The magnetization curve of the spin-(5/2, ½) XX two-leg ladder with single-ion anisotropy

Each cell n ∈ ℤ has spins aₙ and bₙ of lengths 5/2 and ½ (ħ = 1), and

H = H₀ − h Sᶻ_total, with H₀ = Σₙ [aˣₙaˣₙ₊₁ + aʸₙaʸₙ₊₁ + bˣₙbˣₙ₊₁ + bʸₙbʸₙ₊₁ + aˣₙbˣₙ + aʸₙbʸₙ + (aᶻₙ)²].

Bound M, the ground state's Sᶻ per cell, for h ≥ 0.

Bounds on energies, M and h are rounded outwards (lower ones down, upper ones up). Widths come from the printed bounds.

Let e(h) be the ground-state energy per cell. At h = 6, the translates of

K = aˣ₁aˣ₂ + aʸ₁aʸ₂ + bˣ₁bˣ₂ + bʸ₁bʸ₂ + 0.5 (aˣ₁bˣ₁ + aʸ₁bʸ₁) + 0.5 (aˣ₂bˣ₂ + aʸ₂bʸ₂) + 0.5 (aᶻ₁)² + 0.5 (aᶻ₂)² − 3 aᶻ₁ − 3 aᶻ₂ − 3 bᶻ₁ − 3 bᶻ₂

add up to H. The lowest sectors of K begin at −12.362 for total Sᶻ = 2 (16 states), −13.587 for 3 (12), −13.930 for 4 (8) and −13.327 for 5 (4). So e(6) ≥ −13.930.

Below, L ≤ e comes in the same way from clusters of up to six spins, with the best added operator that cancels between translates. These are separate certificates, which are not printed, and L(6) = −13.666 improves on the bound from K. A matrix-product state with ⟨H₀⟩ ≤ ε and magnetization m (both rounded safely) gives e ≤ U = ε − hm, rounded up. Reversing all spins shows that M ≥ 0 for h > 0. A ground state at h is a trial state at h′, so (h′ − h)M ≤ U(h) − L(h′), and the best h′ on each side gives the last column. A cluster certificate proves M = 3 for h > 9.154.

h | ε | m | U | L | proved M
0 | −7.0573 | 0 | −7.0573 | −7.321 | within ±0.46
0.75 | −6.9492 | 0.2887 | −7.1657 | −7.426 | 0 to 0.73
1.5 | −6.631 | 0.572 | −7.489 | −7.74 | 0.11 to 1.01
2.25 | −6.122 | 0.8439 | −8.0207 | −8.252 | 0.39 to 1.27
3 | −5.4496 | 1.1004 | −8.7508 | −8.998 | 0.67 to 1.50
3.75 | −4.6369 | 1.3415 | −9.6675 | −9.925 | 0.94 to 1.72
4.5 | −3.6939 | 1.5703 | −10.7602 | −10.99 | 1.17 to 1.94
5.25 | −2.6199 | 1.7906 | −12.0205 | −12.24 | 1.39 to 2.12
6 | −1.4077 | 2.0062 | −13.4449 | −13.666 | 1.63 to 2.33
6.75 | −0.0476 | 2.2195 | −15.0292 | −15.19 | 1.85 to 2.52
7.5 | 1.4779 | 2.4336 | −16.7741 | −16.939 | 2.11 to 2.69
8.25 | 3.206 | 2.653 | −18.6812 | −18.802 | 2.32 to 2.83
9 | 5.346 | 2.9006 | −20.7594 | −20.802 | 2.60 to 2.99
9.75 | 6.25 | 3 | −23 | −23 | 3

The trial magnetization rises at every step of this grid until it saturates.

At h = 4.5, the rows 3 and 6 give (−8.998 + 10.7602)/1.5 ≤ M ≤ (−10.7602 + 13.666)/1.5. That interval depends on the cluster (a run of sites in the order a₁, b₁, a₂, …) as follows.

best of up to three clusters of each length, by the sum of both L | L(3) | L(6) | M(4.5) | width, as a part of saturation | time
a₁…b₂ | −9.363 | −13.93 | 0.93 to 2.12 | 40% | 0.2 s
a₁…a₃ | −9 | −13.671 | 1.17 to 1.95 | 26% | 3 s
first table (up to 6 spins) | −8.998 | −13.666 | 1.17 to 1.94 | 26% | 10 s

The rounded table can't prove an exactly flat plateau, but it limits how wide one can be. A state of magnetization M has ⟨H₀⟩ ≥ L + hM for every row of the first table. To be a ground state it must lie at or below every trial energy, which is possible only between the fields listed here for chosen values of M.

M | ⟨H₀⟩ ≥ | lowest h | highest h
0 | −7.321 | 0 | (−6.631 + 7.321)/0.572 ≤ 1.21
1 | −5.998 | (−5.998 + 6.631)/(1 − 0.572) ≥ 1.47 | (−4.6369 + 5.998)/(1.3415 − 1) ≤ 3.99
2 | −1.666 | (−1.666 + 3.6939)/(2 − 1.5703) ≥ 4.71 | (1.4779 + 1.666)/(2.4336 − 2) ≤ 7.26